Bounds from closed walks for the mass-imbalanced Hubbard model on the tetragonal lattice at n = 1

Spin-½ electrons move on an infinite three-dimensional lattice. The bond vectors, in the lattice basis, are of two types:
  α (in the layers): (1,0,0), (0,1,0), with t↑ = 1, t↓ = 0.6
  β (between layers): (0,0,1), with t↑ = 0.3, t↓ = 0.18
Each site has six bonds.

  H = Σ_bonds [−t↑ T↑_ij − t↓ T↓_ij] + Σ_sites U d_i,

with T↑_ij = c†_i↑ c_j↑ + h.c., T↓_ij = c†_i↓ c_j↓ + h.c., n_i = n_i↑ + n_i↓ and d_i = n_i↑ n_i↓. Here U = 1. There is n = 1 electron per site, with any magnetization, and e is the ground-state energy per site. What do closed walks prove about e and ⟨d⟩?

Bounds are rounded outwards (lower ones down, upper ones up). Gaps come from the printed bounds, as does the percentage after “at least”, which is rounded down.

The Langer–Mattis bound. The lattice is bipartite, so averaging over particle–hole conjugation makes every ⟨n_iσ⟩ = ½. Then b_iσ = (2n_i,−σ − 1)c_iσ has {b, b†} = 1 and ⟨{c, b†}⟩ = 0, so c and b obey Pauli's principle as two orbitals would. Since d = (c†b + b†c)/4 + n_σ/2, H is quadratic in them apart from U/4 per site, and a level ε of the spin-up hopping matrix gives the block [[ε, 5/32], [5/32, 0]] for spin up and 0.6 times that for spin down, with U shared in the ratio of the hoppings. Filling the negative levels gives
  e ≥ 0.25 − avg √(0.64ε² + 0.0625),
where avg is the mean over that matrix's spectrum. The Fermi sea of the mean hopping in a staggered magnetic field ±Δ has ⟨d_i⟩ = ¼ − m_i², m_i being its staggered shift of ⟨n_i↑⟩. With |U|m² ≥ 2Δm − Δ²/|U|,
  e ≤ 0.25 + Δ² − avg √(0.64ε² + Δ²).

The band is ε = −2 cos k₁ − 2 cos k₂ − 0.6 cos k₃. Let w count the walks of j steps to each site, weighted by the product of their t. Then Σw², averaged over the start, is M_2j = avg ε^2j.
  From the origin, by j:
    1: 1 on (−1,0,0), (0,−1,0), (0,1,0), (1,0,0); 0.3 on (0,0,−1), (0,0,1). Σw² = 4.18.
    2: 4.18 on (0,0,0); 2 on (−1,−1,0), (−1,1,0), (1,−1,0), (1,1,0); 1 on (−2,0,0), (0,−2,0), (0,2,0), (2,0,0); 0.6 on (−1,0,−1), (−1,0,1), (0,−1,−1), (0,−1,1), (0,1,−1), (0,1,1), (1,0,−1), (1,0,1); 0.09 on (0,0,−2), (0,0,2). Σw² = 40.3686.
    3: 9.54 on 4 sites; 3.681 on (0,0,−1), (0,0,1); 3 on 8 sites; 1.8 on 8 sites; 1 on 4 sites; 0.9 on 8 sites; 0.27 on 8 sites; 0.027 on (0,0,−3), (0,0,3). Σw² = 500.13058.
    4: 40.3686 on (0,0,0); 26.16 on 4 sites; 17.08 on 4 sites; 11.124 on 8 sites; 6 on 4 sites; 4 on 8 sites; 3.6 on 16 sites; 2.1924 on (0,0,−2), (0,0,2); 1.2 on 8 sites; 1.08 on 8 sites; 1 on 4 sites; 0.54 on 8 sites; 0.108 on 8 sites; 0.0081 on (0,0,−4), (0,0,4). Σw² ≈ 7040.1.
    5: 116.443 on 4 sites; 57.2643 on (0,0,−1), (0,0,1); 55.4 on 8 sites; 37.62 on 8 sites; 26.8 on 4 sites; 24.81 on 8 sites; 10 on 8 sites; 9 on 8 sites; 8.262 on 8 sites; 6 on 16 sites; 5 on 8 sites; 2.7 on 16 sites; 1.5 on 8 sites; 1.09215 on (0,0,−3), (0,0,3); 1 on 4 sites; 0.9 on 8 sites; 0.54 on 8 sites; 0.27 on 8 sites; 0.0405 on 8 sites; 0.00243 on (0,0,−5), (0,0,5). Σw² ≈ 107390.
Carried on to j = 6, this gives M_2 = 4.18, M_4 = 40.3686, M_6 = 500.13058, M_8 ≈ 7040.1, M_10 ≈ 107390 and M_12 ≈ 1731600. Numbers marked ≈ are rounded from exact fractions, which the later steps use.

In x = ε², the square root has negative even derivatives and positive odd ones. So Gauss's quadrature overestimates its mean, and Radau's, with an extra node at x = 0, underestimates it.
  One Gauss node, at M_2: e ≥ 0.25 − √(0.64 × 4.18 + 0.0625) ≥ −1.4046.
  One Radau node, at M_4/M_2 ≈ 9.6576 with weight M_2²/M_4 ≈ 0.43282, and Δ = 0.3: 0.25 + 0.09 − (0.56718) × 0.3 − (0.43282)√(0.64 × 9.6576 + 0.09) gives e ≤ −0.9140.
More nodes are zeros of the orthogonal polynomials P_(j+1) = εP_j − a_j P_(j−1), with a_j = 4.18, 114481/20900, ≈4.8160, ≈5.5691, ≈5.2957, ≈5.2866. An equation with ≈ has rounded coefficients, and the nodes solve the exact one. Each sum is of weight × square root, and its bound is certified from unrounded values.
  Gauss, to M_6: x² − 14.474x + 20.131 ≈ 0 at 1.55875 and 12.91483; 0.76918 × 1.02961 + 0.23082 × 2.88583 ≈ 1.45806, so e ≥ −1.2081.
  Radau, to M_8, Δ = 0.24: x² − 20.043x + 73.914 ≈ 0 at 4.87230 and 15.17032; 0.41270 × 0.24000 + 0.45926 × 1.78210 + 0.12804 × 3.12516 ≈ 1.31764, so e ≤ −1.0100.
  Gauss, to M_10: x³ − 25.338x² + 150.56x − 106.61 ≈ 0 at 0.81669, 7.81196 and 16.70964; 0.61527 × 0.76497 + 0.30920 × 2.24992 + 0.07553 × 3.27974 ≈ 1.41406, so e ≥ −1.1641.
  Radau, to M_12, Δ = 0.2: x³ − 30.625x² + 256.52x − 497.36 ≈ 0 at 2.77485, 10.09526 and 17.75477; 0.32424 × 0.20000 + 0.41107 × 1.34755 + 0.21674 × 2.54970 + 0.04795 × 3.37684 ≈ 1.33333, so e ≤ −1.0433.
Walks of 16 steps give −1.1478 ≤ e ≤ −1.0584, and of 24 steps give −1.1366 ≤ e ≤ −1.0716, and of 32 steps give −1.1333 ≤ e ≤ −1.0769, in 0.1 s. By Radau's rule the lower formula is at most −1.1293.

Anderson's bound instead spreads one cell of H − μN over equivalent terms of an operator h on the sites 011 101 110 111 121 211, numbered from 1, and takes its lowest level over all particle numbers. Sites are named by position, so 100 is the site at (1,0,0). The best weights, at μ = 0.5, round to
  h = −1.2(T↓_14 + T↓_24 + T↓_45 + T↓_46)/4 − 0.18 T↓_34 − 2(T↑_14 + T↑_24 + T↑_45 + T↑_46)/4 − 0.3 T↑_34 + d_4 − 0.5 n_4.
With 0, 1, 2, … electrons the lowest levels are about 0.00, −1.32, −1.939, −1.939, −1.939, −1.939, −1.939, −1.939, −1.939, −1.939, −1.939, −1.32, 0.00. The proved minimum gives e ≥ −1.9391 + 0.5 = −1.4391.
Below, U varies, and the best bounds' gap is relative to |upper bound|.
U | Langer–Mattis | cluster | upper bound | gap
0.25 | −1.2824 | −1.6092 | −1.2564 | 2.1%
0.5 | −1.2281 | −1.5502 | −1.1960 | 2.7%
1 | −1.1333 | −1.4391 | −1.0769 | 5.2%
2 | −0.9829 | −1.2437 | −0.8578 | 15%
4 | −0.7714 | −0.9469 | −0.5655 | 36%
The cluster is better in no row. At large U the two formulas tend to −5.3504/|U| and −2.6752/|U|.

At U = 1, a Hartree–Fock state with no appreciable local spins and about equal densities on all sites improves the upper bound to −1.0818, so at least 8% of the gap between the two 32-step bounds lies on the upper side. Thus −1.1333 ≤ e ≤ −1.0818. The lower bound comes from walks of 32 steps, by a separate certificate that is not shown. Since e is concave in U with slope ⟨d⟩, the chord to U = 4 gives ⟨d⟩ ≥ (−0.7714 + 1.0818)/3 ≥ 0.103, and that to U = 0 gives ⟨d⟩ ≤ (−1.0818 + 1.3421)/1 ≤ 0.261, no better than the obvious ¼. The bound −1.3421 at U = 0 is from the same Gauss rule. Uncertified, the 32-step lower bound's slope is 0.174, and the best trial state has 0.250.